Consistent marginals for the spin-(½, 1) Heisenberg chain with single-ion anisotropy

Each cell n ∈ ℤ has spins aₙ and bₙ of lengths ½ and 1 (ħ = 1), and

H = Σₙ [aₙ·bₙ + bₙ·aₙ₊₁ + (bᶻₙ)²].

Bound the ground-state energy per cell, e, by requiring a cluster's density matrix to look translation invariant.

Gaps and percentages come from the printed, rounded numbers, unless stated otherwise.

On the consecutive sites a₁, b₁, a₂, b₂, a₃, b₃ (written a₁…b₃), sharing each term equally among its copies gives

K = (1/3) [a₁·b₁ + a₂·b₂ + a₃·b₃ + (bᶻ₁)² + (bᶻ₂)² + (bᶻ₃)²] + (1/2) (b₁·a₂ + b₂·a₃),

whose translates add up to H. The lowest sectors of K begin at −1.12742 for total Sᶻ = ±½ (48 states), −0.838 for ±3/2 (35) and −0.366 for ±5/2 (18). So e ≥ −1.1275 (bounds are verified and rounded outwards). Averaged over translations, the true state has the same reduced density matrix (marginal) on a₁…b₂ and a₂…b₃, and minimizing ⟨K⟩ under that condition raises the bound to −1.0491. To see what matters, each row below requires one more operator to have the same mean on all its copies in the cluster. Each was picked for its gain and simplicity, from up to 13 tried at that step. Any last rows that gained almost nothing are left out.

operator | copies' means in the previous optimal density matrix | e ≥ | part of the full gain so far
aₙ·bₙ | −0.92, −0.52, −0.52 | −1.0756 | 66%
(bᶻₙ)² | 0.34, 0.41, 0.23 | −1.0524 | 96%

The multipliers of these conditions add terms that cancel between translates. Rounded, they give the certificate

K′ = 0.1 a₁·b₁ + 0.6 a₂·b₂ + 0.3 a₃·b₃ + 0.5 b₁·a₂ + 0.5 b₂·a₃ + 0.3 (bᶻ₁)² + 0.6 (bᶻ₂)² + 0.1 (bᶻ₃)².

The lowest sectors of K′ begin at −1.0527 for total Sᶻ = ±½, −0.947 for ±3/2 and −0.606 for ±5/2. So e ≥ −1.0527. The last row's −1.0524 uses the multipliers before rounding, and the full −1.0491 uses all the conditions, in separate certificates.

On b₁…b₄, equal shares give −1.0714, and equal marginals on b₁…b₃ and b₂…b₄ give −1.0390.

operator | copies' means in the previous optimal density matrix | e ≥ | part of the full gain so far | lost if only this row is dropped (from unrounded values)
(bᶻₙ)² | 0.23, 0.41, 0.41, 0.23 | −1.0537 | 55% | 89%
aₙ·bₙ | −0.65, −0.68, −0.76 | −1.0471 | 75% | 21%
bₙ·aₙ₊₁ | −0.73, −0.65, −0.70 | −1.0404 | 96% | 21%

Rounded, the multipliers of these conditions give

K″ = 0.3 a₂·b₂ + 0.5 a₃·b₃ + 0.2 a₄·b₄ + 0.2 b₁·a₂ + 0.5 b₂·a₃ + 0.3 b₃·a₄ + 0.1 (bᶻ₁)² + 0.4 (bᶻ₂)² + 0.4 (bᶻ₃)² + 0.1 (bᶻ₄)².

The lowest sectors of K″ begin at −1.04242 for total Sᶻ = ±½, −0.956 for ±3/2 and −0.731 for ±5/2. So e ≥ −1.0425. The last row's −1.0404 uses the multipliers before rounding, and the full −1.0390 uses all the conditions, in separate certificates.

Matrix-product states of bond dimension χ give e ≤ −0.982 (χ = 2), −1.007 (χ = 4) and −1.012 (χ = 8 to 32). The best product state found has −0.618, so the correlation energy is about 0.394. The table's three lower bounds impose no condition, equal means for the terms of H, and equal marginals. The gap from the third to −1.012 is given relative to the correlation energy.

best cluster tried of each length | states | no condition | terms of H | marginals | gap | time
b₁a₂b₂ | 18 | −1.125 | −1.125 | −1.125 | 29% | 0.04 s
a₁…b₂ | 36 | −1.285 | −1.125 | −1.125 | 29% | 0.07 s
a₁…a₃ | 72 | −1.143 | −1.0751 | −1.075 | 16% | 0.09 s
a₁…b₃ | 216 | −1.1275 | −1.0524 | −1.0491 | 9.4% | 0.2 s
b₁…b₄ | 648 | −1.0714 | −1.0404 | −1.0390 | 6.9% | 1 s

Hence −1.0390 ≤ e ≤ −1.012. The lower bound comes from the marginals on b₁…b₄, by a separate certificate that is not printed. On b₁…b₄, operators outside H close 5% of the gap left at −1.0404.

uncertified mean | optimum on 6 spins | on 7 | trial state
aₙ·bₙ | −0.688 | −0.689 | −0.680
bₙ·aₙ₊₁ | −0.700 | −0.689 | −0.680
(bᶻₙ)² | 0.339 | 0.340 | 0.347

The optimum has entropy 1.01 bits on a₁…b₃ but 1.59 on a₁…b₂, a drop that no translation-invariant state can have. On b₁…b₄ the drop is 0.61 bits.

With coefficient g on O = (bᶻₙ)², equal marginals within a₁…b₃ and freshly optimized trial states with χ ≤ 16 give:

g | e ≥ | e ≤ | product state | gap | ⟨O⟩ at the optimum | in the trial state
0.25 | −1.342 | −1.322 | −0.883 | 4.6% | 0.448 | 0.490
0.5 | −1.235 | −1.207 | −0.781 | 6.6% | 0.407 | 0.434
1 | −1.0491 | −1.012 | −0.618 | 9.4% | 0.339 | 0.347
1.5 | −0.895 | −0.856 | −0.500 | 11% | 0.280 | 0.279
2 | −0.768 | −0.731 | −0.414 | 12% | 0.230 | 0.224